Two-electron density-matrix bounds for triplet isodiazene (H₂NN) with N1–N2 at 2.7 Å, (8e, 8o)

The model geometry, chosen for the triplet, is Cs, with these bond lengths in Å: N1–N2 1.33; N1–H1, N1–H2 1.02. Angles: H1–N1–H2 111°, H1–N1–N2 114°. From there N1–N2 is set to 2.7 Å, the pieces moving rigidly. H is the Coulomb Hamiltonian of 8 electrons in the 8 natural orbitals of a ³A″ CASSCF/STO-3G solution, with 4 inner orbitals (4 a′) kept full. This finite model is defined by its integrals in double precision, and its lower bounds say nothing about the continuum.

Orbitals (Cs labels; main atomic weights):
1 (a′): σ(N–H); N1 2p 50%, H 1s 39%
2 (a″): σ(N–H); N1 2p 56%, H 1s 44%
3 (a′): σ(N1–N2); N1 2p 50%, N2 2p 50%
4 (a′), 5 (a″): N2 2p
6 (a′): σ*(N1–N2); N2 2p 50%, N1 2p 50%
7 (a′): σ*(N–H); H 1s 58%, N1 2s 22%
8 (a″): σ*(N–H); H 1s 56%, N1 2p 44%

The determinant Φ with occupations |22211000⟩ and unpaired spins up lies at −108.2735 hartree. E is H's lowest triplet eigenvalue, in millihartree (mEh) from there, and −E will be called the correlation energy. How closely does each positivity condition bound E, and what does it forbid?

Energy bounds are rounded outwards (lower ones down, upper ones up). The gaps and percentages that follow come from the printed numbers, and are rounded down where marked ≥.

⟨H⟩ is linear in the one- and two-electron density matrices (the moments), so its minimum under conditions that every state obeys is a lower bound, here certified in interval arithmetic. The minimizing moments are called the optimum. With annihilators a, occupations n = a†a and their total N, ⟨B†B⟩ ≥ 0 for any linear combination B of monomials aa (D), a†a† (Q) or a†a (G). For aaa (T1) or a†aa (T2), the three-electron terms cancel in ⟨B†B + BB†⟩ ≥ 0. With S_z = S = 1, the sum rules are ⟨X(N↑ − 5)⟩ = ⟨X(N↓ − 3)⟩ = ⟨XS₊⟩ = 0 for X = 1 or a†a. They fix 10 ↑↑, 15 ↑↓ and 3 ↓↓ electron pairs, and 3, 15 and 10 hole pairs. The 1,524 distinct moments fill blocks of these sizes.
operators | A′ | A″
D, Q, ΔS_z = 0 | 34 | 30
D, Q, ΔS_z = ±1 | 13 | 15
G, ΔS_z = 0 | 68 | 60
G, ΔS_z = ±1 | 34 | 30
T1, ΔS_z = ±1/2 | 110 | 114
T1, ΔS_z = ±3/2 | 25 | 31
T2, ΔS_z = ±1/2 | 370 | 366
T2, ΔS_z = ±3/2 | 110 | 114

Full CI (1,192 ³A″ functions) gives a state Ψ with the leading weights |22211000⟩ 0.384, |22111100⟩ 0.312, |22011200⟩ 0.277, |12111110⟩ 0.0036, |11211011⟩ 0.0032, |11111111⟩ 0.0026 and occupations 1.977, 1.975, 1.108, 1.000, 1.000, 0.892, 0.027, 0.022. With such a weight, Φ may lie well above the Hartree–Fock determinant, which would make relative gaps look smaller. Ψ proves E ≤ −318.1325 and is numerically exact, so a lower bound's gap to that is its own slack. Among cheaper upper bounds, CISD (178 functions) gives −293, CISDT (594 functions) gives −305.5 and CISDTQ (1,010 functions) gives −317.85, with excitations counted by orbital occupations.

In the ladder, Pauli caps each spin orbital at one electron. An eigenvalue is the least value of a condition's mean square over B with coefficients of norm 1, and the last column has those below −10⁻⁵ of the next two conditions, at each optimum.
conditions | E ≥ | gap | gap over −E | seconds | eigenvalues
D | −6008 | 5689.8675 | 1789% | 1.5 | Q −3.0, G −13
D+Pauli | −5188 | 4869.8675 | 1531% | 2.5 | Q −1.0, G −5.1
DQ | −2129 | 1810.8675 | 569% | 1.9 | G −2.0, T1 −0.50
DG | −327.48 | 9.3475 | 2.9% | 2.9 | Q −0.056, T1 −0.054
DQG | −323.92 | 5.7875 | 1.8% | 2.3 | T1 −0.0068, T2 −0.014
DQG+T1 | −318.859 | 0.7265 | 0.23% | 6.1 | T2 −0.0011
DQG+T2 | −318.1709 | 0.0384 | 0.012% | 33 | T1 −0.00001
DQG+T1+T2 | −318.1678 | 0.0353 | 0.011% | 31 | –

D alone lets orbital 5 [N2 2p] hold 4.00 electrons, and Pauli closes 14% of the D gap.

The D+Pauli optimum violates Q, for example on orbitals 4, 5 [N2 2p]. For B = a†₄↑a†₅↑, B†B = (1−n₄↑)(1−n₅↑) = 1 − n₄↑ − n₅↑ + n₄↑n₅↑ has the rounded mean 0.000 in Ψ, but −0.960 in that optimum. In all, Q closes 63% of the D+Pauli gap. Imposing this inequality alone gives E ≥ −4801, or 13% of the gain from Q. All of Q on these 2 orbitals gives E ≥ −4781, or 13% of that gain.

The DQ optimum violates G, for example on orbitals 2 [σ(N–H)] and 5 [N2 2p]. For B = a†₅↑a₂↓, B†B = n₂↓(1−n₅↑) = n₂↓ − n₂↓n₅↑ has the mean 0.079 in Ψ, but −0.634 in that optimum. In all, G closes 99.7% of the DQ gap. Imposing this inequality alone gains next to nothing. All of G on these 2 orbitals gains next to nothing.

The DG optimum violates Q, for example on orbitals 1 [σ(N–H)], 3 [σ(N1–N2)] and 6 [σ*(N1–N2)]. Take B₁ = a†₆↑a†₆↓, B₂ = a†₃↓a†₆↑ and B₃ = a†₁↑a†₁↓.
rounded mean of | Ψ | DG
B₁†B₁ = (1−n₆↑)(1−n₆↓) = 1 − n₆↑ − n₆↓ + n₆↑n₆↓ | 0.392 | 0.397
B₂†B₂ = (1−n₃↓)(1−n₆↑) = 1 − n₃↓ − n₆↑ + n₃↓n₆↑ | 0.081 | 0.080
B₃†B₃ = (1−n₁↑)(1−n₁↓) = 1 − n₁↑ − n₁↓ + n₁↑n₁↓ | 0.005 | 0.005
B₁†B₂ = (1 − n₆↑)a†₃↓a₆↓ | −0.177 | −0.178
B₁†B₃ = a₆↓a₆↑a†₁↑a†₁↓ = a†₁↑a†₁↓a₆↓a₆↑ | −0.001 | −0.031
B₂†B₃ = a₆↑a₃↓a†₁↑a†₁↓ = a†₁↑a†₁↓a₆↑a₃↓ | 0.000 | −0.017
For B = B₁ + 2B₂ + 2B₃, the last column gives ⟨B†B⟩ = 0.397 + 4×0.080 + 4×0.005 − 4×0.178 − 4×0.031 − 8×0.017 = −0.235, against 0.024 in Ψ. In all, Q closes 38% of the DG gap. Imposing this 3×3 block alone gives E ≥ −327.07, or 12% of the gain from Q. All of Q on these 3 orbitals gives E ≥ −326.31, or 33% of that gain.

The DQG optimum violates T1, for example on orbitals 1, 2 [σ(N–H)] and 7 [σ*(N–H)]. Take B₁ = a₇↓a₂↓a₂↑ and B₂ = a₇↓a₁↓a₁↑ (braces are anticommutators).
rounded mean of | Ψ | DQG
{B₁†, B₁} = n₂↑n₂↓n₇↓ + (1−n₂↑)(1−n₂↓)(1−n₇↓) = 1 − n₂↑ − n₂↓ − n₇↓ + n₂↑n₂↓ + n₂↑n₇↓ + n₂↓n₇↓ | 0.0128 | 0.0120
{B₂†, B₂} = n₁↑n₁↓n₇↓ + (1−n₁↑)(1−n₁↓)(1−n₇↓) | 0.0027 | −0.0005
{B₁†, B₂} = [n₇↓ + (1−n₇↓)]a†₂↑a†₂↓a₁↓a₁↑ = a†₂↑a†₂↓a₁↓a₁↑ | 0.0049 | 0.0061
The last column's −0.0005 for B₂ is already impossible, and the cross term makes it worse. For B = B₁ − 2B₂, ⟨B†B + BB†⟩ = 0.0120 − 4×0.0005 − 4×0.0061 = −0.0144, against 0.0040 in Ψ. In all, T1 closes 87% of the DQG gap. Imposing this 2×2 block alone gives E ≥ −323.62, or 5.9% of the gain from T1. All of T1 on these 3 orbitals gives E ≥ −323.28, or 13% of that gain.

The DQG optimum violates T2, for example on orbitals 1, 2 [σ(N–H)] and 8 [σ*(N–H)]. Take B₁ = a†₂↓a₈↑a₁↑ and B₂ = a†₁↓a₈↑a₂↑.
rounded mean of | Ψ | DQG
{B₁†, B₁} = n₁↑(1−n₂↓)n₈↑ + (1−n₁↑)n₂↓(1−n₈↑) = n₂↓ − n₁↑n₂↓ + n₁↑n₈↑ − n₂↓n₈↑ | 0.0131 | 0.0135
{B₂†, B₂} = (1−n₁↓)n₂↑n₈↑ + n₁↓(1−n₂↑)(1−n₈↑) | 0.0036 | −0.0006
{B₁†, B₂} = −[n₈↑ + (1−n₈↑)]a†₁↑a†₁↓a₂↓a₂↑ = −a†₁↑a†₁↓a₂↓a₂↑ | −0.0049 | −0.0061
The last column's −0.0006 for B₂ is already impossible, and the cross term makes it worse. For B = B₁ + 2B₂, ⟨B†B + BB†⟩ = 0.0135 − 4×0.0006 − 4×0.0061 = −0.0133, against 0.0079 in Ψ. In all, T2 closes 99.3% of the DQG gap. Imposing this 2×2 block alone gives E ≥ −323.73, or 3.3% of the gain from T2. All of T2 on these 3 orbitals gives E ≥ −323.33, or 10% of that gain.

The DQG+T1 optimum violates T2, for example on orbitals 3 [σ(N1–N2)], 5 [N2 2p] and 6 [σ*(N1–N2)]. Take B₁ = a†₃↑a₅↓a₅↑ and B₂ = a†₆↑a₅↓a₅↑.
rounded mean of | Ψ | DQG+T1
{B₁†, B₁} = (1−n₃↑)n₅↑n₅↓ + n₃↑(1−n₅↑)(1−n₅↓) = n₃↑ − n₃↑n₅↑ − n₃↑n₅↓ + n₅↑n₅↓ | 0.000001 | 0.000066
{B₂†, B₂} = n₅↑n₅↓(1−n₆↑) + (1−n₅↑)(1−n₅↓)n₆↑ | 0.000001 | 0.000009
{B₁†, B₂} = −[n₅↑n₅↓ − (1−n₅↑)(1−n₅↓)]a†₆↑a₃↑ = (1 − n₅↑ − n₅↓)a†₆↑a₃↑ | 0.000000 | 0.000064
In the last column the cross term's size exceeds the Cauchy–Schwarz limit √(0.000066×0.000009) = 0.000024. For B = B₁ − B₂, ⟨B†B + BB†⟩ = 0.000066 + 0.000009 − 2×0.000064 = −0.000053, against 0.000002 in Ψ. In all, T2 closes 95% of the DQG+T1 gap. Imposing this 2×2 block alone gains next to nothing. All of T2 on these 3 orbitals gains next to nothing.

The optima's moments, here and above, are uncertified. In this selection, n with no arrow counts both spins, and S is an orbital's spin.
rounded mean of | Ψ | DQG+T1+T2 | DQG+T1 | DQG | DQ
n₁ | 1.977 | 1.977 | 1.977 | 1.972 | 1.315
n₂ | 1.975 | 1.975 | 1.973 | 1.974 | 1.321
n₃ | 1.108 | 1.109 | 1.114 | 1.115 | 1.001
n₄, n₅ | 1.000 | 1.000 | 1.000 | 1.000 | 1.000
n₆ | 0.892 | 0.891 | 0.887 | 0.886 | 0.999
n₇ | 0.027 | 0.027 | 0.027 | 0.028 | 0.685
n₈ | 0.022 | 0.022 | 0.022 | 0.026 | 0.679
a†₆↑a†₆↓a₃↓a₃↑ | −0.334 | −0.334 | −0.334 | −0.335 | −0.023
a†₈↑a†₈↓a₂↓a₂↑ | −0.073 | −0.073 | −0.073 | −0.080 | −0.066
a†₇↑a†₇↓a₁↓a₁↑ | −0.070 | −0.070 | −0.070 | −0.074 | −0.064
S₄·S₅ | 0.250 | 0.250 | 0.250 | 0.250 | 0.000
S₃·S₆ | 0.081 | 0.081 | 0.080 | 0.080 | 0.019

So −318.1678 ≤ E ≤ −318.1325. CISD provably holds at least 293/323.92 ≥ 90.4% of the correlation energy by DQG, and 293/318.1678 ≥ 92.0% by DQG+T1+T2.